The best order of 6 unequal ions in a linear harmonic trap

6 classical particles move on the x axis: 3 of kind A (charge q = 1, trap energy x²), 1 of kind B (charge q = 1, trap energy 2x²), 1 of kind C (charge q = 3, trap energy 0.5x²) and 1 of kind D (charge q = 4, trap energy 0.5x²). A pair at distance r adds qq′/r. Find the order in the ground state, and enclose its energy E₀.

Bounds, including the cost of other orders, are rounded outwards (lower ones down, upper ones up), and the closest rival's energy down and its slack up. Percentages come from the printed bounds.

Clusters first. Write each trap energy as kx²/2. The k total 12, so Lagrange's identity bounds the trap energy below by Σ_pairs kk′r²/24, and each pair can be minimized alone.
pair | number | energy | best r | minimum
AA | 3 | (1/6)r² + 1/r | 1.442 | 1.0400
AB | 3 | (1/3)r² + 1/r | 1.145 | 1.3104
AC | 3 | (1/12)r² + 3/r | 2.621 | 1.7171
AD | 3 | (1/12)r² + 4/r | 2.884 | 2.0801
BC | 1 | (1/6)r² + 3/r | 2.08 | 2.1634
BD | 1 | (1/6)r² + 4/r | 2.289 | 2.6207
CD | 1 | (1/24)r² + 12/r | 5.241 | 3.4341
So E₀ ≥ 26.66. The sum of a triple's three such pair energies has the minimum (certified as below) AAA 3.481 (×1), ABA 3.832 (×3), AAC 4.685 (×3), AAD 5.411 (×3), ABC 5.241 (×3), ABD 6.053 (×3), CAD 7.236 (×3), CBD 8.284 (×1). Each pair lies in 4 triples, and dividing the total by 4 gives E₀ ≥ 27.28. The 15 clusters of 4, divided by 6, give 28.31. The 6 clusters of 5, divided by 4, give 28.88.

In a fixed order each pair energy is convex in x′ − x, so it lies above its tangent at trial positions, a constant force qq′/r². The particles then decouple. With G the net force on one from the others, minimizing kx²/2 − Gx gives E ≥ E_trial − Σ (kx − G)²/(2k) for that whole order. Take CAABAD at −2.69, −1.07, −0.39, 0.23, 0.94, 2.81. For each later particle, a row gives the distance, the pair energy and the force on that particle.
C₁ | 1.62, 1.851852, 1.1431 | 2.3, 1.304348, 0.5671 | 2.92, 1.027397, 0.3518 | 3.63, 0.826446, 0.2277 | 5.5, 2.181818, 0.3967
A₂ | 0.68, 1.470588, 2.1626 | 1.3, 0.769231, 0.5917 | 2.01, 0.497512, 0.2475 | 3.88, 1.030928, 0.2657
A₃ | 0.62, 1.612903, 2.6015 | 1.33, 0.75188, 0.5653 | 3.2, 1.25, 0.3906
B₄ | 0.71, 1.408451, 1.9837 | 2.58, 1.550388, 0.6009
A₅ | 1.87, 2.139037, 1.1439
particle | G | kx | slack
C₁ | −2.6864 | −2.69 | 6.5×10⁻⁶
A₂ | −2.1244 | −2.14 | 6.1×10⁻⁵
A₃ | −0.8277 | −0.78 | 0.00057
B₄ | 0.9604 | 0.92 | 0.00020
A₅ | 1.8803 | 1.88 | 2.3×10⁻⁸
D₆ | 2.7978 | 2.81 | 7.4×10⁻⁵
The rows' pair energies sum to 7.191861 + 3.768259 + 3.614783 + 2.958839 + 2.139037, and the trap adds 9.852500. The minimum for CAABAD is therefore in [29.52436, 29.52528].

trial for CAABAD | lower | upper | gap/E₀
equal spacing 1.1 from −2.75, matched to the equilibrium | 16 | 34 | 61%
equilibrium rounded to 0.1 | 29.468 | 29.536 | 0.23%
equilibrium rounded to 0.01 | 29.52436 | 29.52528 | 0.0031%
equilibrium rounded to 0.001 | 29.525168 | 29.525185 | 5.8×10⁻⁵%
Measured from the final upper bound, the cluster bounds leave 9.7%, 7.6%, 4.1% and 2.2%.

The closest rival, CABAAD, taken at −2.62, −0.98, −0.27, 0.35, 1.03, 2.88, has the unbalanced forces −0.001, 0.01, 0.011, 0.019, −0.002, −0.018, so it can't go below its energy less its slack, 29.5485 − 0.0003 = 29.5482. Certifying all 60 orders (up to reflection) at their equilibria, in interval arithmetic, took 0.08 s. The table has the lowest 14 and the highest two.
rank | order | spacings | E, at least
1 | CAABAD | 1.62, 0.68, 0.62, 0.71, 1.87 | 29.525181
2 | CABAAD | 1.64, 0.71, 0.62, 0.68, 1.84 | 29.5484
3 | CAAABD | 1.61, 0.67, 0.61, 0.60, 1.97 | 30.184
4 | CBAAAD | 1.74, 0.60, 0.61, 0.67, 1.84 | 30.253
5 | AABACD | 0.72, 0.65, 0.62, 1.13, 2.13 | 34.08
6 | AAABCD | 0.70, 0.62, 0.61, 1.16, 2.15 | 34.09
7 | ACBAAD | 0.91, 1.07, 0.63, 0.67, 1.86 | 34.19
8 | ACABAD | 0.89, 1.04, 0.61, 0.71, 1.89 | 34.29
9 | ABAACD | 0.77, 0.57, 0.61, 1.12, 2.11 | 34.68
10 | ACAABD | 0.88, 1.03, 0.61, 0.59, 2.00 | 35.07
11 | AAABDC | 0.70, 0.62, 0.61, 1.31, 2.04 | 35.20
12 | AABADC | 0.72, 0.65, 0.62, 1.27, 2.02 | 35.21
13 | ADBAAC | 0.99, 1.19, 0.63, 0.67, 1.64 | 35.60
14 | ADABAC | 0.98, 1.17, 0.61, 0.71, 1.66 | 35.78
59 | AADCAB | 0.63, 0.86, 1.35, 0.76, 0.50 | 49.74
60 | AACDAB | 0.62, 0.77, 1.35, 0.85, 0.50 | 49.81
The first equilibrium's energy is at most 29.525182. So 29.525181 ≤ E₀ ≤ 29.525182, and the ground state is CAABAD. Any inequivalent order costs at least 0.023 more, about 0.078% of E₀.